A one-dimensional cluster A₃B with contact forces

The real line holds three bosons A of mass 1 and one particle B of mass 1. H = Σpᵢ²/2mᵢ + Σgᵢⱼδ(xᵢ − xⱼ) over six pairs (ħ = 1), where g(AA) = −2 and g(AB) = −1. Is A₃B stable, and where is the bottom E of its spectrum?

Decimal bounds, including those on the margin of stability, are rounded outwards (lower ones down, upper ones up). Percentages come from the printed bounds.

A pair of reduced mass μ has the cusp exp(−κ|x|), with κ = −μg: κ(AA) = 2 × 1/2 = 1 and κ(AB) = 1 × 1/2 = 1/2. So A₂ is bound at −½ × 1 × 2 = −1 and AB is bound at −½ × 1/2 × 1 = −1/4.

Hall–Post: the internal kinetic energy is the sum of the pairs' relative ones with weights (mᵢ + mⱼ)/4, and each weight divides that pair's energy. That gives E ≥ −3 × 1/(1/2) − 3 × (1/4)/(1/2) = −15/2 = −7.5000.

Barta: E is at least the least Hψ/ψ of any positive ψ. The product ψ of the six cusps cancels every δ, and decays in each gap at the rate a = Σκ of the pairs spanning it. With vᵢ = −∂ᵢ ln ψ/mᵢ, the two orderings up to reflection have
ordering | a | v | Hψ/ψ = −Σ½mv² | probability
AAAB | 5/2, 3, 3/2 | −5/2, −1/2, 3/2, 3/2 | −25/8 − 1/8 − 9/8 − 9/8 = −11/2 | 5/8
AABA | 5/2, 3, 5/2 | −5/2, −1/2, 1/2, 5/2 | −25/8 − 1/8 − 1/8 − 25/8 = −13/2 | 3/8
The least value, in AABA, proves E ≥ −13/2 = −6.5000. The probabilities go as 1/Πa, and averaging gives E ≤ −47/8 = −5.8750.

The v need not be a gradient. Squaring ∂ᵢ + mᵢvᵢ proves E ≥ −max Σ½mv² whenever the separation speeds of two neighbours, before and after their exchange, add up to at least −2g: 4 for AA and 2 for AB. The optimum rounds to this, with v reversed and negated in mirror images.
ordering | v | Σ½mv²
AAAB | −2.56, −0.56, 1.44, 1.69 | 5.89845
AABA | −2.44, −0.44, 0.56, 2.31 | 5.89845
In AAAB, for instance, AA has 2 × 2 = 4 and AB has 0.25 + 1.75 = 2 with AABA. Hence E ≥ −5.89845.

For an upper bound, let the rate in a gap depend freely on the two groups that it separates: a = 2.5 for A–A₂B, 1.6 for B–A₃ and 3 for A₂–AB.
ordering | probability | v | Σ½mv² | contacts Σga
AAAB | 0.6098 | −2.5, −0.5, 1.4, 1.6 | 5.510 | −5 − 6 − 1.6 = −12.6
AABA | 0.3902 | −2.5, −0.5, 0.5, 2.5 | 6.500 | −5 − 3 − 2.5 = −10.5
The unrounded entries give E ≤ −5.8841, and sums of 3, 8 and 24 such functions, with identical particles told apart and then symmetrized, give −5.8890, −5.8910 and −5.8915 (0.97 s).

Against E ≤ −5.8915, relative gaps are 27% for Hall–Post, 10% for Barta and 0.12% for the unrounded v, whose bound is −5.89845 (10 ms). Uncertified, the optimum's multipliers (and the trial state) give probability 0.578 (0.592) to AAAB and 0.422 (0.408) to AABA, while ⟨δ⟩ is 1.44 (1.44) for AA and 1.05 (1.06) for AB.

The same bound on the fragments gives thresholds of −4 for B + A₃, at least −1.8832 for A + A₂B and −5/4 for A₂ + AB. So A₃B is stable, by at least 1.8915 and at most 1.8985, against B + A₃.